BC¹⁰⁺ at a bond length of 0.5: finding a lower bound with a short, complete proof

An electron moves around two fixed nuclei on the z axis: A, of charge 6, at z = −0.25, and B, of charge 5, at z = 0.25. Its distances are a from A and b from B. E is the ground-state energy. In atomic units, without the constant Coulomb energy between A and B,
  H = −∇²/2 + V, with V = −6/a − 5/b.
A large variational calculation gives a computed E, which guides the searches but is not used in the proofs. The task is to prove a lower bound without a basis set, and to find an upper bound.

The configurations are |a − b| ≤ 0.5 ≤ a + b. Let c = (a² + b² − 0.25)/(2ab), the cosine of the angle between the directions to A and B. The lowest state is unique and has no nodes, so it is a function of a and b. With Δ = ∇²,
  |∇a|² = 1, |∇b|² = 1, ∇a·∇b = c, Δa = 2/a, Δb = 2/b.

The local energy of φ = exp(−S) is
  W = Hφ/φ = V + ΔS/2 − |∇S|²/2.
For any state ψ of this form, integration by parts gives ⟨ψ|H − W|ψ⟩ = ∫|∇ψ − ψ∇φ/φ|²/2 ≥ 0, so E ≥ inf W (Barta's inequality). Here S must be finite inside the region. It may have cusps, but no kink across a surface, which would add a delta function to W. To be checked by hand, the proof must be short, so allow at most 25 terms in the numerator of W minus a constant, as one fraction in a and b. Limits are for ε → 0⁺. Proved bounds are rounded outwards, the window comes from the printed bounds, and its percentage is rounded up.

A beam search adds simple terms to S one at a time, within that limit, with constants sized from the variational calculation. At each step it keeps up to three forms of S, judged by their gap to the computed E and the length of the numerator, and in all it tries about 50. The steps below retrace the winning form, and show in hindsight that all but the last fall short of the final bound. Each new term is compared with others that are picked afterwards, from those that do clearly worse, or from the best few of those that are too long for the search.

Start with S = αa + βb, for which
  W = (α − 6)/a + (β − 5)/b − α²/2 − β²/2 − αβc.
A search over simple configurations finds a few that bound inf W from above.
  At a = ε, b = 0.5 + ε (at A), εW tends to C₁ = α − 6, which must not be negative.
  At a = 0.6, b = 0.1 (on the axis, on the side of B), W is W₁ = −α²/2 − αβ − β²/2 + 5α/3 + 10β − 60.
So inf W ≤ W₁ + 25C₁/3 = −α²/2 − αβ − β²/2 + 10α + 10β − 110 = −60 − (α + β − 10)²/2. Whatever the coefficients, that is at most −60.

Some candidates for a term γf, with all the coefficients optimized (computed):
  f | terms in the numerator | best γ | inf W
  b/(0.5 + a) | 21 | −3.4 | −44
  (a − b)⁶ | 56 | −13 | −40
  ab/(0.3 + a + b) | 28 | 8.4 | −33
  ln(1.5 − a + b) | 15 | 11 | −31
  ln(1.5 + a − b) | 15 | 9.2 | −34
The winning form has f = ln(1.5 − a + b), for which Δf = −2/(a(1.5 − a + b)) + 2/(b(1.5 − a + b)) + 2(c − 1)/(1.5 − a + b)², so that S = αa + βb + γ ln(1.5 − a + b).
The optimum has α ≈ 11.5, β ≈ −4.36 and γ ≈ 10.8. To leave room to round the coefficients, aim for E ≥ −31.3. No short proof of that is found, so settle for E ≥ −32. The best bound proved along the way is E ≥ −31.3, with S = 58a/5 − 22b/5 + 54 ln(1.5 − a + b)/5, but its proof is not short enough to check by hand.

Round the coefficients to fractions one at a time, optimizing the rest again. Repeat with larger denominators, and keep the shortest proof found. With S = 56a/5 − 4b + 10 ln(1.5 − a + b),
  ∂S/∂a = 56/5 − 10/(1.5 − a + b) = 4(17 − 28a + 28b)/(5(3 − 2a + 2b))
  ∂S/∂b = 10/(1.5 − a + b) − 4 = 8(1 + a − b)/(3 − 2a + 2b)
  ΔS = 112/(5a) − 8/b − 20/(a(1.5 − a + b)) + 20/(b(1.5 − a + b)) + 20(c − 1)/(1.5 − a + b)²
Multiply W + 32 by D = 25ab(3 − 2a + 2b)², which is positive, one part at a time:
  D(V + 32) = −1125a − 1350b + 1500a² + 7500ab − 1800b² − 500a³ − 9200a²b + 10300ab² − 600b³ + 3200a³b − 6400a²b² + 3200ab³
  DΔS/2 = −125 + 600a + 1020b + 700a² − 3560ab + 2860b² − 400a³ + 1920a²b − 2640ab² + 1120b³
  D|∇S|²/2 = 8ab(17 − 28a + 28b)² + 20(1 + a − b)(17 − 28a + 28b)(−1 + 4a² + 4b²) + 800ab(1 + a − b)²
    = −340 + 220a − 220b + 1920a² + 1992ab + 1920b² − 880a³ − 5136a²b + 5136ab² + 880b³ − 2240a⁴ + 11552a³b − 18624a²b² + 11552ab³ − 2240b⁴
  N = D(W + 32) = 215 − 745a − 110b + 280a² + 1948ab − 860b² − 20a³ − 2144a²b + 2524ab² − 360b³ + 2240a⁴ − 8352a³b + 12224a²b² − 8352ab³ + 2240b⁴
Put a = v/2 + w and b = 1/2 − v/2 + w, with 0 ≤ v ≤ 1 and w ≥ 0. Then
  N = 40 − 32v − 304w + 1504v² + 304vw + 2432w² − 3550v³ − 76v²w − 2432vw² + 2088v⁴ + 608v²w²
    Its terms come closest to cancelling near v = 0.87, w = 0.064, so try simple squares, including some that are small there, and choose among them by linear programming:
    = (2 + 3v + 129v² + 30w²)(6 − 7v)²/3 + 10(1 − 12w)²(1 − v) + 10(1 − 12w)²/3 + (1 − v)(2 + 12w + 6v² + 76vw + 152w² + 19v³) + 2/3 + 4w + 4v²/3 + 118v²w²
In the final forms, every term is a product of squares and of factors that are nonnegative in the allowed ranges, so W ≥ −32 everywhere, and E ≥ −32.

For an upper bound, try ψ = P exp(−S), with S = α(a + b) and P a polynomial. With the parameters optimized (computed), a constant polynomial gives −27.56.
For one more term in it, 13 candidates are tried. The best, and a few of those that do clearly worse, would give:
  a²: −27.58
  (a + b)²: −27.56
  b³: −28.87
Keep b³.
The other 12 are tried for the next term, and are listed in the same way:
  b²: −28.87
  a³: −29.21
  a⁴: −29.20
Keep a³.

Take S = 11(a + b)/2 and P = 1 + 17b³ + 6a³. By the variational principle E ≤ ⟨WP² + |∇P|²/2⟩/⟨P²⟩, where ⟨X⟩ is the mean of X with weight exp(−2S). Here
  W = V + ΔS/2 − |∇S|²/2 = −1/(2a) + 1/(2b) − 121(1 + c)/4
  P² = 1 + 12a³ + 34b³ + 36a⁶ + 204a³b³ + 289b⁶
  |∇P|²/2 = 162a⁴ + 2601b⁴/2 + 918a²b²c
Put a = 0.25(λ + μ) and b = 0.25(λ − μ). The volume element is proportional to λ² − μ², with μ from −1 to 1 and λ from 1 to ∞. Every integrand is then a polynomial times exp(−kλ), and the integrals Aₙ of λⁿ exp(−kλ) obey Aₙ = A₀ + nAₙ₋₁/k.
With the exact means, ⟨P²⟩ ≈ 5.6654 and ⟨WP² + |∇P|²/2⟩ ≈ −165.31, which proves E ≤ −29.17.

Together, −32 ≤ E ≤ −29.17, a window of 2.83. The continuum starts at 0, so the state is bound, and the window is at most 9.8% of its binding energy.